Ising model on the bcc lattice, with J₁, J₂, J₄, J₅ and h

The infinite bcc lattice consists of the integer points (x, y, z) with all three coordinates even or all odd, with metric R² = x² + y² + z². Each site has a spin σ = ±1, and H = Σ J σᵢσⱼ − Σ h σᵢ, counting each pair once, with couplings labelled by symmetry class.

class | R² | example | pairs per site
1 | 3 | (0,0,0) to (1,1,1) | 4
2 | 4 | (0,0,0) to (2,0,0) | 3
4 | 11 | (0,0,0) to (3,1,1) | 12
5 | 12 | (0,0,0) to (2,2,2) | 4

Bound the ground-state energy per site, E₀, for (J₁, J₂, J₄, J₅, h) = (12, 2, −2, 1, 4), (5, 1, 1, −1, 61), (6, 3, 2, −3, 111) and (4, 2, −1, 1, 30).

With spatial averages M = ⟨σ⟩ and C = ⟨σᵢσⱼ⟩, the energy per site is E = 4J₁C₁ + 3J₂C₂ + 12J₄C₄ + 4J₅C₅ − hM. An inequality that holds in every state of a small cluster can be averaged over all the cluster's symmetry images. That makes it a linear constraint on these moments in any configuration, periodic or not. Below, a, b, c, … are the values on a cluster's sites, in order, and brackets give the classes of their pairs. Each step adds a constraint that the last optimum violates, and minimizes E again. The steps were picked from a wider search, with the final certificate known.

For (12, 2, −2, 1, 4), E = −4M + 48C₁ + 6C₂ − 24C₄ + 4C₅. Term by term, E ≥ −86 at the moments (M, C₁, C₂, C₄, C₅) = (1, −1, −1, 1, −1).
On the pair a (0,0,0), b (2,2,2) [in class 5], L₁ = ⟨(1−a)(1−b)⟩ = 1 − 2M + C₅ ≥ 0. It was −2 at the last optimum; now linear programming gives E ≥ −82 at (0, −1, −1, 1, −1).
On the straight row a (0,0,0), b (1,1,1), c (2,2,2) [ab, bc in class 1; ac in 5], ⟨(a+b+c)²⟩ = 3 + 4C₁ + 2C₅ ≥ 1, as the sum is odd, so L₂ = 1 + 2C₁ + C₅ ≥ 0. It was −2; now E ≥ −78 at (1, −1, −1, 1, 1).
On a (0,0,0), b (2,2,0), c (1,−1,1), d (−1,1,1), e (0,0,2) [ac, ad, ce, de in 1; ae in 2; ab, cd in a further class 3, with R² = 8; bc, bd in 4; be in 5], ⟨(a−b+c+d+e)²⟩ = 5 + 8C₁ + 2C₂ − 4C₄ − 2C₅ ≥ 1, so L₃ = 2 + 4C₁ + C₂ − 2C₄ − C₅ ≥ 0. It was −6; now E ≥ −110/3 at (1/3, −1/3, 1, 1, −1/3).
On (−2,0,0), (0,0,0), (1,1,1) [bc in 1; ab in 2; ac in 4], (b+c−a)² ≥ 1 gives L₄ = 1 + C₁ − C₂ − C₄ ≥ 0. It was −4/3; now E ≥ −246/7 at (1/7, −1/7, −1/7, 1, −5/7).
On a (2,0,0), b (0,2,0), c (−1,−1,1), d (1,1,1), e (2,0,2), f (0,2,2) [ad, bd, de, df in 1; ae, bf in 2; ab, cd, ef in 3; ac, bc, ce, cf in 4; af, be in 5], ⟨(a+b−c+2d+e+f)²⟩ = 9 + 16C₁ + 4C₂ − 8C₄ + 4C₅ ≥ 1, so L₅ = 2 + 4C₁ + C₂ − 2C₄ + C₅ ≥ 0. It was −10/7; now E ≥ −28 at (1/2, −1/2, 1/3, 1/6, 0).
On a (1,1,−1), b (0,0,0), c (2,0,0), d (0,2,0), e (2,2,0), f (1,−1,1), g (−1,1,1), k (1,1,1), l (0,0,2), add these lines, whose means follow the arrows:
  −(a + b + c + d + f + g + k + l) → −8M
  7(fl + gl) + 6ae + ab + ac + ad + bf + bg + bk + cf + ck + dg + dk + kl → 31C₁
  ak + bc + bd + bl + fk + gk → 6C₂
  cg + df − 5al − 6(ef + eg) → −15C₄
  −6el → −6C₅
  7fg + cd + cl + dl − 5(af + ag) → 0, in class 3
Over 2⁹ states the least sum is −16, so L₆ = 16 − 8M + 31C₁ + 6C₂ − 15C₄ − 6C₅ ≥ 0. It was −4; now E ≥ −26 at (0, −1/2, 1/3, 1/6, 0).
The certificate is E + 26 = (3/2)L₂ + (1/2)L₃ + (7/2)L₄ + 6L₅ + (1/2)L₆, in which no term is negative. From above, a search of periodic cells suggests σ = −1 only where 3x − z ≡ 0, 2 mod 8 (4-site cell). Per cell 12 of 16, 4 of 12, 20 of 48 and 8 of 16 pairs are antiparallel, which matches the optimum, so E₀ = −26.
Relative to the ordering energy (a uniformly random configuration’s energy minus this one’s), 26, the gap went 231%, 215%, 200%, 41%, 35%, 7.7%, 0, and dropping one constraint reopens it to 6.3% (L₂), 2.2% (L₃), 14% (L₄), 33% (L₅) or 7.7% (L₆). The simpler choice of σ = −1 only where z ≡ 0 mod 3 (3-site cell, C11b order) has moments (1/3, −1/3, 5/9, 1/9, −1/3), so the certificate's nonzero terms are L₃ = 4/3, L₅ = 2/3 and L₆ = 20/3, and it lies (1/2)·(4/3) + 6·(2/3) + (1/2)·(20/3) = 8 above the lower bound.

For (5, 1, 1, −1, 61), E = −61M + 20C₁ + 3C₂ + 12C₄ − 4C₅. With L₁ to L₆, E ≥ −2754/31 at (1, −23/31, 1, −1, 1).
On (0,0,0), (1,1,1) [in class 1], L₇ = ⟨(1−a)(1−b)⟩ = 1 − 2M + C₁ ≥ 0. It was −54/31; now E ≥ −60 at (1, 1, −1, −1, 1).
On (0,0,0), (3,1,1) [in class 4], L₈ = ⟨(1−a)(1−b)⟩ = 1 − 2M + C₄ ≥ 0. It was −2; now E ≥ −75/2 at (1/2, 0, −1, 0, 1).
On (0,0,0), (2,0,0) [in class 2], L₉ = ⟨(1−a)(1−b)⟩ = 1 − 2M + C₂ ≥ 0. It was −1; now E ≥ −36 at (1/3, −1/3, −1/3, −1/3, 1).
On the tetrahedron a (3,1,−1), b (0,0,0), c (0,2,0), d (3,1,1) [ad, bc in 2; ab, ac, bd, cd in 4], ⟨(a+b+c+d−1)²⟩ = 5 − 8M + 4C₂ + 8C₄ ≥ 1, so L₁₀ = 1 − 2M + C₂ + 2C₄ ≥ 0. It was −2/3; now E ≥ −69/2 at (1/2, 0, 0, 0, 1).
On a (0,0,0), b (2,2,0), c (1,1,1), d (3,1,1), e (1,3,1), f (0,0,2) [ac, bc, bd, be, cf in 1; af, cd, ce in 2; ab, de in 3; ad, ae, df, ef in 4; bf in 5], ⟨(a−b+c+d+e+2f−2)²⟩ = 13 − 20M + 8C₂ + 12C₄ − 4C₅ ≥ 1, so L₁₁ = 3 − 5M + 2C₂ + 3C₄ − C₅ ≥ 0. It was −1/2; now E ≥ −34 at (1/3, −1/3, 1/3, −1/3, 1).
On a (1,1,−1), b (0,0,0), c (2,0,0), d (0,2,0), e (1,−1,1), f (−1,1,1), g (1,1,1), k (0,0,2), l (2,2,2), add:
  5l − 3(a + c + d + e + f + g + k) − 8b → −24M
  3(ab + be + bf) + 2bg + ac + ad + ce + cg + df + dg + ek + fk + gk − gl → 19C₁
  3(bc + bd + bk) + ag + eg + fg → 12C₂
  ak + cf + de − 2(al + el + fl) → −3C₄
  −6bl → −6C₅
  ae + af + cd + ck + dk + ef − 2(cl + dl + kl) → 0, in class 3
Over 2⁹ states the least sum is −14, so L₁₂ = 14 − 24M + 19C₁ + 12C₂ − 3C₄ − 6C₅ ≥ 0. It was −4/3; now E ≥ −135/4 at (1/4, −1/2, 1/2, −1/2, 1).
The certificate is E + 135/4 = (263/16)L₇ + (177/16)L₈ + (3/4)L₁₀ + (3/16)L₁₂ + (23/8)(1 − C₅). Take σ = −1 only at (0,0,0), (0,2,0), (0,0,2), with periods (2,2,2), (2,−2,2), (−2,2,2) (8-site cell). Per cell 24 of 32, 6 of 24, 72 of 96 and 0 of 32 pairs are antiparallel, which matches the optimum, so E₀ = −135/4.
Relative to the ordering energy, 135/4, the gap went 163%, 78%, 11%, 6.7%, 2.2%, 0.74%, 0, and dropping one constraint reopens it to 14% (L₇), 13% (L₈), 0.44% (L₁₀) or 0.74% (L₁₂). The simpler choice of σ = −1 only at (0,0,0), with periods (0,2,0), (2,0,2), (2,0,−2) (4-site cell) has moments (1/2, 0, 1/3, 0, 1), so the certificate's nonzero term is L₁₀ = 1/3, and it lies (3/4)·(1/3) = 1/4 above the lower bound.

For (6, 3, 2, −3, 111), E = −111M + 24C₁ + 9C₂ + 24C₄ − 12C₅. With L₁ to L₁₂, E ≥ −537/8 at (5/8, 1/4, 1/4, 1/4, 1).
On a (0,0,0), b (2,0,0), c (0,2,0), d (1,1,1), e (3,1,1), f (0,0,2), g (2,2,2) [ad, bd, be, cd, df, dg, eg in 1; ab, ac, af, de in 2; bc, bf, bg, cf, cg, fg in 3; ae, ce, ef in 4; ag in 5], ⟨(2a+b+c+d+e+f−g−3)²⟩ = 19 − 36M + 8C₁ + 14C₂ + 8C₄ − 4C₅ ≥ 1, so L₁₃ = 9 − 18M + 4C₁ + 7C₂ + 4C₄ − 2C₅ ≥ 0. It was −1/2; now E ≥ −67 at (2/3, 1/3, 1/3, 1/3, 1).
On a (−1,1,−1), b (1,1,−1), c (0,0,0), d (2,0,0), e (0,2,0), f (2,2,0), g (−1,1,1), k (1,1,1), l (0,0,2), add:
  −5(a + b + c + d + e + f + g + k) → −40M
  ac + ae + bc + bd + be + cg + ck + dk + eg + ek + fk − gl → 10C₁
  3ef + 2df + ab + ag + bk + cd + ce + cl + gk → 12C₂
  2fg + ad + af + bl + dg → 6C₄
  −4fl → −4C₅
  ak + bg + de − dl − 2el → 0, in class 3
Over 2⁹ states the least sum is −20, so L₁₄ = 10 − 20M + 5C₁ + 6C₂ + 3C₄ − 2C₅ ≥ 0. It was −2/3; now E ≥ −267/4 at (3/4, 1/2, 1/2, 1/2, 1).
The certificate is E + 267/4 = (177/8)L₇ + (183/8)L₈ + (27/4)L₉ + (3/8)L₁₄ + (45/4)(1 − C₅). Take σ = −1 only at (0,0,0), with periods (2,2,2), (2,−2,2), (−2,2,2) (8-site cell). Per cell 8 of 32, 6 of 24, 24 of 96 and 0 of 32 pairs are antiparallel, which matches the optimum, so E₀ = −267/4.
Relative to the ordering energy, 267/4, the gap went 0.56%, 0.37%, 0, and dropping one constraint reopens it to 7.4% (L₇), 23% (L₈), 3.4% (L₉) or 0.37% (L₁₄). As C₂ = 1/2 − (5/4)L₇ − (3/4)L₈ − (1/2)L₉ + (1/4)L₁₄ − (1/2)(1 − C₅), any configuration within ε of E₀ has 1/2 − (2/27)ε ≤ C₂ ≤ 1/2 + (2/3)ε.

For (4, 2, −1, 1, 30), E = −30M + 16C₁ + 6C₂ − 12C₄ + 4C₅. With L₁ to L₁₄, E ≥ −232/9 at (5/9, 1/9, 1/9, 1, 1/9).
On a (1,−1,−1), b (0,0,0), c (0,2,0), d (2,2,0), e (1,1,1), f (3,1,1), g (0,0,2), k (2,0,2), add:
  2(a + f) − 2(d + k) − 4(b + c + e + g) → −16M
  2(be + ce + eg) + de + ek → 8C₁
  2(bc + bg) + cd + gk − 2ef → 4C₂
  −(ad + ak) − 2(ac + ag + bf + cf + fg) → −12C₄
  2af + ck + dg → 4C₅
  2cg − 2ae → 0, in class 3
Over 2⁸ states the least sum is −12, so L₁₅ = 3 − 4M + 2C₁ + C₂ − 3C₄ + C₅ ≥ 0. It was −16/9; now E ≥ −2786/143 at (50/143, −43/143, −1/11, 29/143, −43/143).
On a (−1,1,−1), b (1,1,−1), c (0,0,0), d (2,0,0), e (0,2,0), f (2,2,0), g (−1,1,1), k (1,1,1), add:
  −3(a + d + f + g) − 6(b + c + e + k) → −36M
  2(ac + ae + bc + bd + be + bf + cg + ck + dk + eg + ek + fk) → 24C₁
  3(ag + df) + 2(bk + ce) → 10C₂
  −2(ad + af + dg + fg) → −8C₄
Over 2⁸ states the least sum is −18, so L₁₆ = 9 − 18M + 12C₁ + 5C₂ − 4C₄ ≥ 0. It was −310/143; now E ≥ −128/7 at (3/7, −1/7, 3/7, 3/7, −1/7).
On a (0,0,0), b (2,0,0), c (0,2,0), d (2,2,0), e (−1,−1,1), f (3,−1,1), g (1,1,1), k (−1,3,1), l (0,0,2), m (2,0,2), o (0,2,2), p (2,2,2), add:
  2e + f + k − 3(a + b + c + d + l + m + o + p) − 10g → −30M
  2(ag + bg + cg + dg + gl + gm + go + gp) + bf + ck + fm + ko → 20C₁
  al + bm + co + dp → 4C₂
  −(af + ak + be + ce + df + dk + em + eo + fl + fp + kl + kp) → −12C₄
  ap + bo + cm + dl → 4C₅
  ad + bc + lp + mo − (fg + gk) − 2eg → 0, in class 3
Over 2¹² states the least sum is −18, so L₁₇ = 9 − 15M + 10C₁ + 2C₂ − 6C₄ + 2C₅ ≥ 0. It was −6/7; now E ≥ −1004/55 at (3/5, 1/5, 3/11, 27/55, 1/5).
On a cluster of 14 sites, optimized weights (not listed), checked on all 2¹⁴ states, give L₁₈ = 73 − 129M + 52C₁ + 28C₂ − 40C₄ + 22C₅ ≥ 0. It was −8/5; now E ≥ −636/35 at (3/5, 1/5, 11/35, 19/35, 11/35).
The certificate is E + 636/35 = (772/385)L₇ + (904/385)L₁₅ + (26/77)L₁₆ + (14/55)L₁₇ + (4/77)L₁₈. Take σ = −1 only at (0,0,0), (2,0,2), (4,0,2), (0,2,2), (0,4,2), (0,0,4), with periods (3,3,3), (3,−3,3), (−3,3,3) (27-site cell). Per cell 48 of 108, 30 of 81, 96 of 324 and 48 of 108 pairs are antiparallel, and the moments are (5/9, 1/9, 7/27, 11/27, 1/9), so −636/35 ≤ E₀ ≤ −160/9. The gap, (904/385)·(4/27) + (14/55)·(2/27) + (4/77)·(14/27) = 124/315, comes from L₁₅ = 4/27, L₁₇ = 2/27 and L₁₈ = 14/27. The search did not close it.
Relative to the ordering energy, 160/9, the gap went 45%, 9.6%, 2.9%, 2.7%, 2.2%, and dropping one constraint widens it to 4.4% (L₇), 8.1% (L₁₅), 3.5% (L₁₆), 2.9% (L₁₇) or 2.7% (L₁₈). The simpler choice of σ = −1 only where x + y + z ≡ 0 mod 5 (5-site cell) has moments (3/5, 1/5, 1/5, 2/5, 1/5), so the certificate's nonzero terms are L₁₅ = 1/5 and L₁₇ = 2/5, and it lies (904/385)·(1/5) + (14/55)·(2/5) = 4/7 above the lower bound.

The searches whose results were kept took 5 s.